Entropy of the hard-core lattice gas on a two-dimensional net with coordination 5 and 8

The infinite net has sites A, B and C in each cell (x,y). The bonds are A–B, A–B(0,−1), A–B(0,1), A–C(1,0), A–C(1,−1), B–B(0,1), B–C, B–C(0,−1), B–C(0,1) and their translates, where a bare letter means cell 0. Each site holds n = 0 or 1 particles. The Boltzmann weight has a factor (1 − nᵢnⱼ) for each bond. Z sums these weights on a box of N sites with free boundaries. Bound p = lim (ln Z)/N, the entropy per site.

Bounds are rounded outwards (lower ones down, upper ones up). Gaps and percentages come from the printed numbers.

Give the states 0, 1 independent probabilities (1, 0) on A and B; (1/2, 1/2) on C, which breaks no exclusion. No state has an entropy above p, so p ≥ 0.2310.

Order the sites by y, then x, then letter, and write the weight as a product of one factor W per site, which depends on that site and on a few earlier ones, its shield. Summing over the last site turns its W into a number R(shield), and so on backwards, so each site multiplies Z by between min R and max R. Moving a positive factor from some sites in one W to their translates in another leaves p unchanged, and can make R more even. Each site is numbered 0, and its shield 1, 2, … is the first k of its list, but always includes those before the semicolon, with which it interacts.
A: C(1,−1), B(0,−1); B(1,−1), A(0,−1), C(0,−1), A(−1,0), A(1,−1), B(−1,0), C(2,−1), C(−1,0), B(2,−1), A(2,−1)
B: A, C(0,−1), B(0,−1), A(0,−1); A(−1,0), B(−1,0), B(1,−1), C(−1,0), A(1,−1), C(1,−1), C(2,−1), B(2,−1)
C: B, A(−1,0), B(0,−1); B(−1,0), A, C(−1,0), B(1,−1), A(1,−1), C(1,−1), B(−2,0), C(2,−1), C(−2,0)
States that break an exclusion within the shield cannot occur, and are left out.

With nothing moved, only the sites that interact with site 0 matter.
A: W = (1 − n₀n₁)(1 − n₀n₂), so R(00) = 2, R(01) = R(10) = R(11) = 1.
B: With the exclusion already obeyed on 1–3, 2–3 and 3–4, W = (1 − n₀n₁)(1 − n₀n₂)(1 − n₀n₃)(1 − n₀n₄), so R(0000) = 2, and otherwise R = 1.
C: With the exclusion already obeyed on 1–3, W = (1 − n₀n₁)(1 − n₀n₂)(1 − n₀n₃), so R(000) = 2, and otherwise R = 1.
Hence 1 × 1 × 1 ≤ e^(3p) ≤ 2 × 2 × 2, and 0.000 ≤ p ≤ 0.694.

At k = 2, move factors from 2 of A to 0 of B; 1 of A to 0 of C; 3 of B to 0 of B; 2 of C to 0 of A; 1 of C to 0 of B and 3 of C to 0 of B.
A: W = (1 − n₀n₁)(1 − n₀n₂) · (4/3)^(−n₀ + n₁ + n₂), so R(00) = 1 + 3/4 = 7/4, R(01) = R(10) = 4/3, R(11) = 16/9.
B: With the exclusion already obeyed on 1–3, 2–3 and 3–4, W = (1 − n₀n₁)(1 − n₀n₂)(1 − n₀n₃)(1 − n₀n₄) · (3/4)^(4n₀ − n₃), so R(0000) = 1 + 81/256 = 337/256, R(0010) = 4/3, and otherwise R = 1.
C: With the exclusion already obeyed on 1–3, W = (1 − n₀n₁)(1 − n₀n₂)(1 − n₀n₃) · (3/4)^(n₀ − n₁ − n₂ − n₃), so R(000) = 1 + 3/4 = 7/4, R(001) = R(010) = R(100) = 4/3, R(011) = R(110) = 16/9.
Hence 4/3 × 1 × 4/3 ≤ e^(3p) ≤ 16/9 × 4/3 × 16/9, and 0.191 ≤ p ≤ 0.480.

At k = 4, move factors from 2 of A to 0 of B; 1 of A to 0 of C; 2 of C to 0 of A; 1 of C to 0 of B; 3 of C to 0 of B and 1,2 of A to 0,4 of C.
A: With the exclusion already obeyed on 1–3, 1–4 and 2–4, W = (1 − n₀n₁)(1 − n₀n₂) · (5/3)^(n₁ − n₁n₂ + n₂) · (2/3)^n₀, and R = 1 + 2/3 = 5/3 always.
B: With the exclusion already obeyed on 1–3, 2–3 and 3–4, W = (1 − n₀n₁)(1 − n₀n₂)(1 − n₀n₃)(1 − n₀n₄) · (3/5)^n₀ · (2/3)^(2n₀), so R(0000) = 1 + 4/15 = 19/15, and otherwise R = 1.
C: With the exclusion already obeyed on 1–3 and 2–4, W = (1 − n₀n₁)(1 − n₀n₂)(1 − n₀n₃) · (3/5)^(n₀ − n₀n₄) · (3/2)^(n₁ + n₂ + n₃), so R(0000) = 1 + 3/5 = 8/5, R(0001) = 2, R(0110) = R(1100) = 9/4, and otherwise R = 3/2.
Hence 5/3 × 1 × 3/2 ≤ e^(3p) ≤ 5/3 × 19/15 × 9/4, and 0.305 ≤ p ≤ 0.520.

Next, arbitrary moved factors are optimized for each side separately, the lower one by a local search. The upper bound is then the Markov entropy decomposition, which replaces the entropy per site by that of a site given its shield. Gaps are relative to Δ ≈ 0.363, the midpoint of the best bounds.
k | shield states | p ≥ | p ≤ | gap/Δ | time
2 | 19 | 0.336 | 0.428 | 25% | 0.2 s
3 | 21 | 0.336 | 0.420 | 23% | 0.2 s
4 | 26 | 0.341 | 0.395 | 15% | 0.2 s
5 | 39 | 0.341 | 0.371 | 8.3% | 0.2 s
6 | 64 | 0.354 | 0.370 | 4.4% | 0.3 s
8 | 189 | 0.3592 | 0.3670 | 2.1% | 0.4 s
10 | 461 | 0.3616 | 0.3644 | 0.77% | 0.8 s
12 | 1,173 | 0.3623 | 0.3636 | 0.36% | 4 s

Adding A(−1,0) for A, B(−1,0) for B and C(−1,0) for C at k = 6 divides the gap by 1.9, while adding B(1,−1) for A at k = 3 removes 8.7% of it. The Bethe approximation, 0.3626, is not excluded by the bounds. At k = 10, the upper bound is 0.694 with nothing moved, 0.4280 with one-site factors, 0.3717 with pairs, 0.3647 with triples and 0.3644 with four-site factors, as with all factors.

The local distribution that attains the k = 12 upper bound has, uncertified, ⟨nᵢ⟩ = 0.199, against 0.167 in the product state. With an added weight w^(nᵢ) for each site, the bounds on p are these.
w | product state ≥ | k = 10 ≥ | k = 10 ≤
4/5 | 0.195 | 0.3198 | 0.3216
7/8 | 0.209 | 0.3362 | 0.3384
10/11 | 0.215 | 0.3434 | 0.3457
1 | 0.231 | 0.3616 | 0.3644
11/10 | 0.247 | 0.3805 | 0.3839
8/7 | 0.253 | 0.3883 | 0.3918
5/4 | 0.270 | 0.4068 | 0.4110